Bose–Bose mixture on the body-centred cubic lattice at filling 1/2 + 1/4

Each site of the infinite body-centred cubic lattice holds any number of bosons a and b, with n = n_a + n_b. A site has 8 neighbours.
H = −Σ_⟨ij⟩ K_ij + Σ u_i, with K_ij = a_i†a_j + b_i†b_j + h.c. and u = 10n_a(n_a − 1) + 10n_b(n_b − 1) + 10n_a n_b.
Bound e, the lowest energy per site at mean density ⟨n_a⟩ = 1/2 and ⟨n_b⟩ = 1/4.

Bounds and percentage ranges are rounded outwards (lower ends down, upper ends up). Gaps and other percentages come from the printed numbers.

Anderson's bound writes H as a sum of overlapping cluster Hamiltonians h, each at least its lowest level. A chemical potential handles the density: replacing u by v = u + 0.87n_a + 3.76n_b shifts e by 1.375. Each h conserves N = Σ n, so small N can be diagonalized (levels at or near the minimum are rounded down, to certified floors). For the tail of large N, h is bounded by a sum of one-site floors, since ±K_ij ≤ n_i + n_j, and minimizing over the composition gives u ≥ (15/2)n² − 10n. Of the coefficients of n_a and n_b, the lower is used for n.
A bond has h = −K₁₂ + (1/8)(v₁ + v₂). On |a, b⟩, |ab, 0⟩ (symmetrized) it is [0.57875, −2; −2, 1.82875]. For N = 0…4 the lowest levels, with their (N_a, N_b), are 0, −0.8913 (1, 0), −0.8917 (1, 1), −0.239 (2, 1), 1.387 (2, 2). For whole n the floor is 0.9375n² − 2.14125n ≥ 3n − 6.98625 on each end, so h ≥ 3N − 13.9725, which is at least 1.0275 from N = 5 on. So e ≥ −1.375 + 4 × (−0.8917) ≥ −4.942.

Trial states bound e from above. The best Gutzwiller product of one-site states that was found has probabilities P(0), P(1), … ≈ 0.353, 0.548, 0.095, 0.004, <0.001, … with |⟨a⟩| = 0.64 and |⟨b⟩| = 0.47. From its unrounded amplitudes, on-site energy 1.464 and hopping −4.986 give e ≤ −3.522. Products of clusters of 2 sites, holding 1/8 of the bonds, give −3.530. Those of 3 sites, holding 1/6 of the bonds, give −3.533.

In the table, a cluster's bonds first have equal weights within a class, each with its share of its ends. Then each u, n_a, n_b and bond gets its own weight. The chemical potential is optimized for every entry. Sectors up to the listed N are certified one by one, on symmetric states, which hold the lowest level by Perron–Frobenius. Gaps from the reweighted bounds to −3.533 are relative to T = 4.99, the size of the hopping energy in the cluster product.
clusters | sites | N ≤ | states in the largest sector | e ≥ (equal) | e ≥ (reweighted) | gap | seconds
bonds | 2 | 18 | 50 | −4.941 | −4.941 | 28% | 0.5
pairs of adjacent bonds | 3 | 8 | 117 | −4.483 | −4.476 | 19% | 0.4
4-rings | 4, 4 | 10 | 428 | −4.387 | −4.387 | 17% | 2

For the 4-rings, leaving the weights of n, of u or of the bonds unoptimized gives −4.387, −4.387 or −4.387. With all weights free, also making equivalent sites agree on every P(n) up to n = 4 adds nothing visible. Thus −4.387 ≤ e ≤ −3.533, and the Gutzwiller bound is too high by 0.22% to 18% of T.

With the hopping scaled by s, using reweighted 4-rings:
s | e ≥ | Gutzwiller e ≤
1/4 | −0.734 | −0.482
1/2 | −1.809 | −1.270
3/4 | −3.055 | −2.323
5/4 | −5.767 | −4.802
3/2 | −7.176 | −6.134
2 | −10.048 | −8.890
As e is concave in s, the true hopping energy at s = 1 is at least (−10.048 + 3.533)/1 = −6.515 and at most (−3.533 + 0.734)/0.75 = −3.732.